A sum of squares for six Pauli strings on two qubits

Each site has a spin ½ with Pauli matrices X, Y, Z, and a string is a product of these. Enclose the lowest eigenvalue E₀ of
  (a) H = 2Z₁ − 3Y₁ − X₁X₂ − Z₁X₂ − 2X₁Z₂ − 3Y₁Z₂
  (b) H = Z₁ − Y₁ + X₁X₂ − 2Z₁X₂ − 2X₁Z₂ + 2Y₁Z₂
  (c) H = Z₁ + Y₁ + X₁X₂ − Z₁X₂ − X₁Z₂ + 2Y₁Z₂

Bounds are rounded outwards (lower ones down, upper ones up). Unless stated otherwise, percentages come from the rounded numbers as printed.

(a) Giving each term its own lowest eigenvalue, E₀ ≥ −12. The aim is to write the energy as a constant plus squares A†A, whose means cannot be negative. In A†A, two strings with real coefficients leave a cross term only if they commute, and a relative factor i reverses that. Take
  A₁ = 10Y₁ − 9Z₂ + 3iX₁ + 3iZ₁Z₂ + (−1 − i)Y₁Y₂
    A₁†A₁ = 201 − 180Y₁Z₂ + 60Z₁ − 60X₁Z₂ − 20Y₂ + 18Y₁X₂ − 6Z₁Y₂ + 6X₁X₂
  A₂ = (3 + 3i)Y₁Z₂ − 3iY₂ − 3iY₁X₂ + (−1 − 10i)Z₁Y₂ + 9X₁Y₂
    A₂†A₂ = 218 − 18Y₁X₂ + 18Y₂ − 66X₁X₂ − 54Z₁X₂ + 60Z₁ − 60X₁Z₂ − 180Y₁
Let W = A₁†A₁ + A₂†A₂, and compare it with the energy term by term:
operator | coefficient in W | in 60H
Z₁ | 60 + 60 = 120 | 120
Y₁ | −180 | −180
X₁X₂ | 6 − 66 = −60 | −60
Z₁X₂ | −54 | −60
X₁Z₂ | −60 − 60 = −120 | −120
Y₁Z₂ | −180 | −180
Y₂ | −20 + 18 = −2 | 0
Y₁X₂ | 18 − 18 = 0 | 0
Z₁Y₂ | −6 | 0
1 | 201 + 218 = 419 | 0
So 60H = W − 419 − 6Z₁X₂ + 2Y₂ + 6Z₁Y₂. As ⟨W⟩ ≥ 0 and no string's mean exceeds 1 in size, E₀ ≥ (−419 − 6 − 2 − 6)/60 = −433/60 ≥ −7.2167.

For an upper bound, take the state (unnormalized, with Z = 1 on ↑):
  (1 − 4i)|↑↑⟩ + |↑↓⟩ + 6|↓↑⟩ + (−1 − i)|↓↓⟩ on sites 1 and 2, with ⟨Y₁⟩ = 23/28, ⟨Z₁⟩ = −5/14, ⟨X₁X₂⟩ = 9/28, ⟨X₁Z₂⟩ = ⟨Z₁X₂⟩ = 1/4, ⟨Y₁Z₂⟩ = 25/28
This gives ⟨H⟩ = 2·(−5/14) − 3·(23/28) − 9/28 − 1/4 − 2·(1/4) − 3·(25/28) = −97/14 ≤ −6.9285.

Hence −7.2167 ≤ E₀ ≤ −6.9285, a gap of 4.2% of the trial energy's depth below the spectrum's mean (at 0). Numerically (uncertified) E₀ ≈ −6.9777, so the lower bound has 83% of the slack. Of the unrounded lower bound's slack in the ground state, in shares rounded to add up, the squares in turn hold 3%, 3%, and the leftover terms 94%.

(b) Term by term, E₀ ≥ −9. Take
  A₁ = 1 − 8X₁ + 5Z₂ + iZ₁ + 2iY₁ − 5iZ₁Z₂
    A₁†A₁ = 120 − 16X₁ + 32Z₁ − 16Y₁ − 80X₁Z₂ + 80Y₁Z₂
  A₂ = 3Y₂ + 10X₁Z₂ + 5Z₁Z₂ − 12Y₁Y₂ − iX₁Y₂ + 2iZ₁Y₂
    A₂†A₂ = 283 + 120X₁X₂ − 240Z₁X₂ − 72Y₁ + 48X₁ + 24Z₁
Let W = 3A₁†A₁ + A₂†A₂:
operator | in W | in 120H
Z₁ | 3·32 + 24 = 120 | 120
Y₁ | 3·(−16) − 72 = −120 | −120
X₁X₂ | 120 | 120
Z₁X₂ | −240 | −240
X₁Z₂ | 3·(−80) = −240 | −240
Y₁Z₂ | 3·80 = 240 | 240
X₁ | 3·(−16) + 48 = 0 | 0
1 | 3·120 + 283 = 643 | 0
So 120H = W − 643. As ⟨W⟩ ≥ 0, E₀ ≥ −643/120 ≥ −5.3584.

For an upper bound, take the state:
  (4 + 2i)|↑↑⟩ + (3 + 4i)|↑↓⟩ + (5 − i)|↓↑⟩ − 7|↓↓⟩ on sites 1 and 2, with ⟨Y₁⟩ = 7/30, ⟨Z₁⟩ = −1/4, ⟨X₁X₂⟩ = −17/60, ⟨X₁Z₂⟩ = 13/20, ⟨Y₁Z₂⟩ = −7/10, ⟨Z₁X₂⟩ = 11/12
This gives ⟨H⟩ = −1/4 − 7/30 − 17/60 − 2·(11/12) − 2·(13/20) + 2·(−7/10) = −53/10 = −5.3.

Hence −5.3584 ≤ E₀ ≤ −5.3, a gap of 1.1% of the trial energy's depth below the spectrum's mean (at 0). Numerically E₀ ≈ −5.3166, so the lower bound has 72% of the slack. The squares hold 53%, 47%.

(c) Term by term, E₀ ≥ −7. Take
  A₁ = (3 + 5i)Y₁Z₂ + 2iY₂ + 2iY₁X₂ + (5 + 3i)X₁Y₂ + 6iZ₁Y₂
    A₁†A₁ = 112 + 12Y₁X₂ − 12Y₂ − 60Z₁X₂ + 60X₁X₂ + 12X₁ + 24Z₁ + 12Z₁Z₂ − 24X₁Z₂ + 60Y₁
  A₂ = X₂ + iZ₁ + 3iY₂ + 10iX₁X₂ + 3iY₁X₂ + iX₁Z₂ + 12iZ₁Y₂ + Y₁Y₂
    A₂†A₂ = 266 − 24X₁ − 24Z₁Z₂ + 240Y₁Z₂ − 24Y₁X₂ + 24Y₂ − 72X₁Z₂ + 72Z₁
Let W = 2A₁†A₁ + A₂†A₂:
operator | in W | in 120H
Z₁ | 2·24 + 72 = 120 | 120
Y₁ | 2·60 = 120 | 120
X₁X₂ | 2·60 = 120 | 120
Z₁X₂ | 2·(−60) = −120 | −120
X₁Z₂ | 2·(−24) − 72 = −120 | −120
Y₁Z₂ | 240 | 240
Y₁X₂ | 2·12 − 24 = 0 | 0
Y₂ | 2·(−12) + 24 = 0 | 0
X₁ | 2·12 − 24 = 0 | 0
Z₁Z₂ | 2·12 − 24 = 0 | 0
1 | 2·112 + 266 = 490 | 0
So 120H = W − 490. Thus E₀ ≥ −49/12 ≥ −4.0834.

For an upper bound, take the state:
  (2 + 5i)|↑↑⟩ + (−1 + 2i)|↑↓⟩ + 7|↓↑⟩ + (−3 − 3i)|↓↓⟩ on sites 1 and 2, with ⟨Y₁⟩ = −52/101, ⟨Z₁⟩ = −33/101, ⟨X₁X₂⟩ = −56/101, ⟨X₁Z₂⟩ = 34/101, ⟨Y₁Z₂⟩ = −88/101, ⟨Z₁X₂⟩ = 58/101
This gives ⟨H⟩ = −33/101 − 52/101 − 56/101 − 58/101 − 34/101 + 2·(−88/101) = −409/101 ≤ −4.0495.

Hence −4.0834 ≤ E₀ ≤ −4.0495, a gap of 0.84% of the trial energy's depth below the spectrum's mean (at 0). Numerically E₀ ≈ −4.0600, so the lower bound has 69% of the slack. The squares hold 39%, 61%.